Seven quantum particles joined as a network of 13 bonds: bounds from springs

Seven distinguishable particles of mass 1 move in the two-dimensional continuum at zero total momentum. They are bonded along 12, 14, 15, 17, 24, 25, 27, 34, 35, 36, 46, 47, 56, and H = Σpᵢ²/2mᵢ + Σ_bonds v(r), with ħ = 1. Bound the ground-state energy E for v = −1/r and v = r.

Bounds are rounded outwards (lower ones down, upper ones up), and the constants in their formulas in the safe direction; error margins can move even an exact value by one in its last digit. Percentages come from the printed numbers.

If the kinetic energy is at least Σap², with each p conjugate to its bond, then E is at least the sum of the lowest levels e(a) of ap² + v. The naive split divides each particle's 1/2m equally among its bonds. Any springs kr²/2 on the bonds give a split that wastes nothing: if their ground state has ⟨r²⟩ = D on a bond, then a = kD²/2 and p = Σₗ⟨rₗ·r⟩pₗ/⟨r²⟩ (optimized Hall–Post). In the tables D, a and e are rounded down in turn, and sums count each bond of a row. For k = 1 the normal modes' z = ω² solve (z − 4)(z − 5)²(z³ − 12z² + 42z − 42) = 0, and are 1.74, 3.66, 4, 5, 5, 6.60, so Σω = ΣD ≈ 12.27.
bonds | naive a | D | a
12 | 1/8 + 1/8 = 1/4 | 0.894427 | 0.399999
14, 24 | 1/8 + 1/10 = 9/40 | 0.880697 | 0.387813
15, 25 | 1/8 + 1/8 = 1/4 | 0.941347 | 0.443067
17, 27 | 1/8 + 1/6 = 7/24 | 0.959104 | 0.459940
34, 46 | 1/6 + 1/10 = 4/15 | 0.959868 | 0.460673
35, 56 | 1/6 + 1/8 = 7/24 | 0.977625 | 0.477875
36 | 1/6 + 1/6 = 1/3 | 0.999999 | 0.499999
47 | 1/10 + 1/6 = 4/15 | 0.941347 | 0.443067

For v = −1/r, scaling gives e(a) = −1/a. The best springs obey k ∝ 1/D^(3/2), solved by iteration (0.06 s) and rounded.
bond | naive e | e at k = 1 | tuned k | D | a | e
12 | −4.000 | −2.501 | 0.98 | 0.9274 | 0.4214 | −2.374
14 (×2) | −4.445 | −2.579 | 1 | 0.9151 | 0.4187 | −2.389
15 (×2) | −4.000 | −2.257 | 0.85 | 1.0185 | 0.4408 | −2.269
17 (×2) | −3.429 | −2.175 | 0.84 | 1.0274 | 0.4433 | −2.256
34 (×2) | −3.750 | −2.171 | 0.77 | 1.0898 | 0.4572 | −2.188
35 (×2) | −3.429 | −2.093 | 0.73 | 1.1295 | 0.4656 | −2.148
36 | −3.000 | −2.001 | 0.68 | 1.1826 | 0.4755 | −2.104
47 | −3.750 | −2.257 | 0.87 | 1.0066 | 0.4407 | −2.270
Summing over bonds gives E ≥ −48.856 (naive), −29.309 (k = 1) and −29.248 (tuned k). Parabolas α + 1.7 kr²/2 that touch v lie above it, so envelope theory gives Σα + Σω ≤ −21.917 + 11.205 × √1.7, and E ≤ −7.307. A Gaussian with variances sD has ⟨H⟩ ≤ 2.8011/s − 16.039/√s, so E ≤ −22.959 at s = 0.122. Write it as exp(−ρ²/4s). Any function of this hyperradius ρ sees at most −0.93370∇² − 52.001/ρ in 12 dimensions, the operator that reproduces those terms, so E ≤ −23.934.
Thus −29.248 ≤ E ≤ −23.934. Relative to the best upper bound, the three splits fall short by 104%, 22% and 22%, and the envelope misses by 69%. Tuning the springs closes 1% of the gap left at k = 1.

For v = r, scaling gives e(a) ≥ 1.73721 a^(1/3). The best springs obey k ∝ 1/√D, solved by iteration (0.06 s) and rounded.
bond | naive e | e at k = 1 | tuned k | D | a | e
12 | 1.094 | 1.27998 | 0.99 | 0.904431 | 0.404907 | 1.28520
14 (×2) | 1.056 | 1.26685 | 1 | 0.889616 | 0.395708 | 1.27539
15 (×2) | 1.094 | 1.32436 | 0.96 | 0.959359 | 0.441777 | 1.32308
17 (×2) | 1.152 | 1.34097 | 0.95 | 0.978709 | 0.454988 | 1.33614
34 (×2) | 1.118 | 1.34168 | 0.95 | 0.984324 | 0.460224 | 1.34124
35 (×2) | 1.152 | 1.35817 | 0.94 | 1.006262 | 0.475904 | 1.35630
36 | 1.204 | 1.37882 | 0.93 | 1.032795 | 0.495999 | 1.37513
47 | 1.118 | 1.32436 | 0.96 | 0.959185 | 0.441617 | 1.32292
Summing over bonds gives E ≥ 14.560 (naive), 17.24722 (k = 1) and 17.24755 (tuned k). Parabolas α + 1.08 kr²/2 that touch v lie above it, so envelope theory gives Σα + Σω ≤ 6.273 + 12.020 × √1.08, and E ≤ 18.765. A Gaussian with variances sD has ⟨H⟩ ≤ 3.0049/s + 15.994 √s, so E ≤ 17.313 at s = 0.521. Functions of its hyperradius see at most −1.0017∇² + 4.7142 ρ in 12 dimensions, so E ≤ 17.297.
Thus 17.24755 ≤ E ≤ 17.297. Relative to the best upper bound, the three splits fall short by 16%, 0.29% and 0.29%, and the envelope misses by 8.5%. Tuning the springs closes under 1% of the gap left at k = 1.